Bounds on the magnetization curve of the spin-1 Heisenberg antiferromagnet on a five-coordinated tetragonal net, J = (1, 3/4, 1)

Spins 1 sit on an infinite five-coordinated tetragonal net. Its 3D cell has eight sites (A1 to A8), and A1(0,0,1) is A1 shifted by (0,0,1) cells. Each cell's 20 bonds form three symmetry classes:
class 1, J₁ = 1: A1–A1(0,0,1), A2–A2(0,0,1), A3–A3(0,0,1), A4–A4(0,0,1), A5–A5(0,0,1), A6–A6(0,0,1), A7–A7(0,0,1), A8–A8(0,0,1) (making chains)
class 2, J₂ = 3/4: A1–A3, A1–A6, A2–A4, A2–A7, A3–A5, A4–A8, A5–A6, A7–A8 (making squares)
class 3, J₃ = 1: A1–A2, A3–A4(−1,0,−1), A5–A8(−1,−1,0), A6–A7(0,−1,−2) (making dimers)
H = Σ J Sᵢ·Sⱼ − h Σ Sᶻᵢ counts each bond once, with ħ = 1. Bound the ground-state energy per site e at every h ≥ 0, and the field h* at which all spins become polarized.

Decimal bounds and ranges are rounded outwards (lower ends down, upper ends up), the cone's coefficient of sin²θ up and its highest h down. Gaps and the trial energy's size come from the rounded bounds.

Let c₁, c₂, c₃ be the mean of ⟨S·S⟩ over each class, and m that of ⟨Sᶻ⟩. Then e = c₁ + (3/4)c₂ + (1/2)c₃ − hm. A piece with total spin T has Tᶻ ≤ T, so any rising line under its levels, plotted against T, is an operator inequality in Tᶻ. Averaged over the piece's symmetry copies, it holds for these means in any state. S₁, S₂, … are a piece's spins as listed, and a sum of spins shares its letter with its quantum number.

The bond A1–A1(0,0,1) has levels −2, −1, 1 at T = 0, 1, 2, so c₁ ≥ max[−2, 2m − 2, 4m − 3].
The bond A1–A3 likewise gives c₂ ≥ max[−2, 2m − 2, 4m − 3].
The bond A1–A2 likewise gives c₃ ≥ max[−2, 2m − 2, 4m − 3].
(a) On the square {A1, A3(0,0,1), A3, A1(0,0,1)} (opposite corners first), K = S₁+S₂, L = S₃+S₄ and T = K+L give K·L = (1/2)T(T+1) − (1/2)L(L+1) − (1/2)K(K+1). Its lowest level for each T is −6, −5, −3, 0, 4 at T = 0, 1, 2, 3, 4, and Tᶻ averages to 4m. So
  2c₁ + 2c₂ ≥ max[−6, 4m − 6, 8m − 7, 12m − 9, 16m − 12].
(b) On the five-arm star {A1, A2, A3, A6, A1(0,0,1), A1(0,0,−1)}, K = S₂+…+S₆ and T = S₁+K give S₁·K = (1/2)T(T+1) − (1/2)K(K+1) − 1. Its lowest level for each T is −2, −3, −4, −5, −6, −1, 5 at T = 0, 1, 2, 3, 4, 5, 6, and Tᶻ averages to 6m. So
  2c₁ + 2c₂ + c₃ ≥ max[−6, 30m − 26, 36m − 31].
(c) The square {A1, A2(0,0,1), A2, A1(0,0,1)} (opposite corners first) has the levels of (a), and Tᶻ averages to 4m. So
  2c₁ + 2c₃ ≥ max[−6, 4m − 6, 8m − 7, 12m − 9, 16m − 12].

Minimizing e under these, with c₁ ≤ 1, c₂ ≤ 1, c₃ ≤ 1 and |m| ≤ 1, gives a broken line:
h | optimal c₁, c₂, c₃ | optimal m | e ≥
0 to 1/2 | −2, −1/2, −1 | 0 | −23/8
1/2 to 2 | −3/2, −1, −1 | 1/4 | −11/4 − (1/4)h
2 to 9/2 | −9/10, −7/5, −7/5 | 3/10 | −53/20 − (3/10)h
9/2 to 7 | −1/2, −1, −1 | 1/2 | −7/4 − (1/2)h
7 to 9 | 0, 0, 0 | 3/4 | −(3/4)h
above 9 | 1, 1, 1 | 1 | 9/4 − h
As e is concave in h, and its slope is at least −1, only the corners need proof, each by a positive combination of the inequalities. For example:
  h = 0: e = (1/8)c₁ + (3/8)(2c₁ + 2c₂ + c₃) + (1/8)(c₁ + c₃) ≥ −1/4 − 9/4 − 3/8 = −23/8
  h = 9/2: e = (1/4)(c₃ − 2m) + (3/4)(c₁ + c₂ − 4m) + (1/4)(c₁ + c₃ − 4m) ≥ −1/2 − 21/8 − 7/8 = −4
  h = 9: e = (c₁ − 4m) + (3/4)(c₂ − 4m) + (1/2)(c₃ − 4m) ≥ −3 − 9/4 − 3/2 = −27/4

Trial states give upper bounds. In the cone state the spins have azimuth 0° at A1, 155° at A2, 195° at A3, 320° at A4, 0° at A5, 195° at A6, 320° at A7, 155° at A8, advancing by 90°, 265° and 190° per cell along the axes, and one polar angle θ. So e ≤ −2.1707 sin²θ + (9/4) cos²θ − h cos θ, which is least at cos θ ≈ 0.1131 h, up to 1.
State 1 has all spins up: c₁ = 1, c₂ = 1, c₃ = 1 and m = 1, so e ≤ 9/4 − h.

The pieces are added one at a time below. Gaps are relative to 2.170, the size of the trial energy at h = 0. The last column is what the inequalities allow once e is at most the trial energy, before that is rounded.
h | e ≥ from bonds | with (a) | with (b) | with (c) | e ≤ | gap | m over its saturated value
0 | −4.500 | −3.750 | −3.000 | −2.875 | −2.170 (cone) | 32% | ≤ 0.41
2 | −4.500 | −3.750 | −3.375 | −3.250 | −2.396 (cone) | 39% | ≤ 0.58
4 | −4.500 | −4.000 | −3.975 | −3.850 | −3.075 (cone) | 36% | 0.05 to 0.73
6 | −5.250 | −4.875 | −4.875 | −4.750 | −4.206 (cone) | 25% | 0.24 to 0.85
8 | −6.250 | −6.000 | −6.000 | −6.000 | −5.790 (cone) | 9.7% | 0.54 to 0.96

Above h = 9 the lower bound equals the polarized state's energy, so h* ≤ 9. The cone is lower than that state up to h = 8.841. So 8.841 ≤ h* ≤ 9.000.